Exactly solvable pieces for the SU(5) Heisenberg model on the stacked anisotropic triangular lattice, J = (1, 1/2, 2/3)

SU(5) spins, each with five colours, sit on the infinite stacked anisotropic triangular lattice (identical layers directly above each other). Its 3D cell has one site (A), and A(0,1,0) is A shifted by (0,1,0) cells. Each cell's four bonds form three symmetry classes:
class 1, J₁ = 1: A–A(0,1,0), A–A(1,−1,0) (in a layer, making sheets)
class 2, J₂ = 1/2: A–A(1,0,0) (in a layer, making chains)
class 3, J₃ = 2/3: A–A(0,0,1) (between layers, making chains)
H = Σ J Pᵢⱼ counts each bond once, and Pᵢⱼ swaps two sites' colours. Bound the ground-state energy per site, e.

Decimal bounds are rounded outwards (lower ones down, upper ones up). Gaps and percentages come from the printed numbers.

Let pₖ be the mean of ⟨P⟩ over class k. The classes have 2, 1 and 1 bonds per site, so e = 2p₁ + (1/2)p₂ + (2/3)p₃. An operator inequality on a small piece, averaged over its symmetry copies, constrains p₁, p₂ and p₃ in any state. Minimizing e under such constraints gives a lower bound. A piece's sites are numbered as listed. The sum C of all swaps within a set equals Σ (column − row) over the boxes of its Young diagram, which has at most five rows, and subsets' diagrams combine by the Littlewood–Richardson rule. Diagrams are given by row lengths, in the order of the C terms.

Single bonds allow −1 ≤ p₁, p₂, p₃ ≤ 1, so e ≥ −19/6, with the optimum p = (−1, −1, −1).

Stars.
(a) On the six-arm star {A, A(1,0,0), A(−1,0,0), A(0,1,0), A(0,−1,0), A(1,−1,0), A(−1,1,0)}, P₁₂+P₁₃+P₁₄+P₁₅+P₁₆+P₁₇ = C(1…7) − C(2…7) has minimum −4, at [2,2,1³] [2,2,1,1] (C = −9, −5) and [3,1⁴] [3,1³] (C = −7, −3), and next −3, for example at [2³,1] [2³] (C = −6, −3). Its bonds 1–4, 1–5, 1–6, 1–7 (class 1) and 1–2, 1–3 (class 2) give 4p₁ + 2p₂ ≥ −4, which the last optimum's −6 violates.
(b) The six-arm star {A, A(0,1,0), A(0,−1,0), A(0,0,1), A(0,0,−1), A(1,−1,0), A(−1,1,0)} has the levels of (a). Its bonds 1–2, 1–3, 1–6, 1–7 (class 1) and 1–4, 1–5 (class 3) give 4p₁ + 2p₃ ≥ −4, which the last optimum's −6 violates.
(c) On the eight-arm star {A, A(1,0,0), A(−1,0,0), A(0,1,0), A(0,−1,0), A(0,0,1), A(0,0,−1), A(1,−1,0), A(−1,1,0)}, P₁₂+P₁₃+P₁₄+P₁₅+P₁₆+P₁₇+P₁₈+P₁₉ = C(1…9) − C(2…9) has minimum −4, at [2⁴,1] [2⁴] (C = −12, −8), [3,2,2,1,1] [3,2,2,1] (C = −8, −4), [3,3,1³] [3,3,1,1] (C = −6, −2) and others, and next −3. Its bonds 1–4, 1–5, 1–8, 1–9 (class 1), 1–2, 1–3 (class 2) and 1–6, 1–7 (class 3) give 4p₁ + 2p₂ + 2p₃ ≥ −4, which the last optimum's −8 violates.
By (a), (b) and (c), e = (1/6)(4p₁ + 2p₂) + (1/4)(4p₁ + 2p₃) + (1/12)(4p₁ + 2p₂ + 2p₃) ≥ −2/3 − 1 − 1/3 = −2, now at p = (−1, 0, 0).

Simplices gain nothing, as p = (−1, 0, 0) still satisfies the one inequality kept for these pieces: 2p₁ + p₂ ≥ −3, from equal weights on the triangle {A, A(1,0,0), A(0,1,0)}.

Complete multipartite pieces gain nothing, as p = (−1, 0, 0) still satisfies all 4 inequalities kept for these pieces, which aren't listed here.

Pieces with weighted inner bonds.
(d) On the triangle {A, A(0,1,0), A(−1,1,0)}, 2(P₁₂+P₁₃) − P₂₃ = 2C(1…3) − 3C(2,3) has minimum −3, at [1³] [1,1] (C = −3, −1) and [2,1] [2] (C = 0, 1), and next 3, for example at [2,1] [1,1] (C = 0, −1). Its bonds 1–2, 1–3 (class 1) and 2–3 (class 2), counted with their weights, give 4p₁ − p₂ ≥ −3, which the last optimum's −4 violates.
By (c) and (d), e = (1/3)(4p₁ + 2p₂ + 2p₃) + (1/6)(4p₁ − p₂) ≥ −4/3 − 1/2 = −11/6, now at p = (−3/4, 0, −1/2).

Trial states give upper bounds.
A group of n sites, antisymmetrized in n colours, has P = −1 inside. Between groups of n and m sites with s colours in common, ⟨P⟩ = s/(nm).
Colour {A, A(1,0,0), A(0,1,0), A(1,−1,0)} with 1,2,3,4, {A(0,0,1), A(1,0,1), A(0,1,1), A(1,−1,1)} with 1,2,4,5 and {A(0,0,2), A(1,0,2), A(0,1,2), A(1,−1,2)} with 1,2,3,5, and repeat by (2,0,1), (2,−2,−1) and (0,2,−1). Then p₁ = (12 × (−1) + 12 × 3/16)/24 = −13/32, p₂ = (3 × (−1) + 9 × 3/16)/12 = −7/64 and p₃ = 3/16, so e ≤ −95/128 < −0.7421.
Colour {A, A(−1,0,0), A(0,1,0), A(0,−1,0), A(−1,1,0)} with 1,2,3,4,5, and repeat by (1,0,1), (1,−1,−1) and (0,2,−1). Then p₁ = (5 × (−1) + 5 × 1/5)/10 = −2/5, p₂ = (2 × (−1) + 3 × 1/5)/5 = −7/25 and p₃ = 1/5, so e ≤ −121/150 < −0.8066.
Random colours have e = 19/30, and the second state gains 36/25 on that.

Each row keeps the pieces above it, except in the last column. Gaps run from the exact fractions above to the −121/150 of the second state, relative to that gain.
pieces added | inequalities kept for these pieces (the strongest for each left side) | e ≥ | gap | e ≥ from these and single bonds
single bonds | 6 | −3.1667 | 164% | −3.1667
stars | 18 | −2.0000 | 83% | −2.0000
simplices | 1 | −2.0000 | 83% | −3.1667
complete multipartite pieces | 4 | −2.0000 | 83% | −3.1667
pieces with weighted inner bonds | 55 | −1.8334 | 71% | −3.1667
Of the inequalities kept in all rows together, 73 aren't printed above, as no bound in the table needs them.

So −1.8334 ≤ e ≤ −0.8066. The second state leaves slack 56/25 in (c) and 42/25 in (d). Multiplied by 1/3 and 1/6, that is 73% and 27% of the gap of 77/75. With e ≤ −121/150, single bonds and the lettered inequalities force −0.834 ≤ p₁ ≤ 0.180.

Varying J₂ alone needs no new inequality. The bound is then a broken line:
J₂ | optimal p | e ≥
0 to 1/2 | (−3/4, 0, −1/2) | −11/6
1/2 to 1 | (−5/6, −1/3, 0) | −5/3 − (1/3)J₂
1 to 2 | (−1/2, −1, 0) | −1 − J₂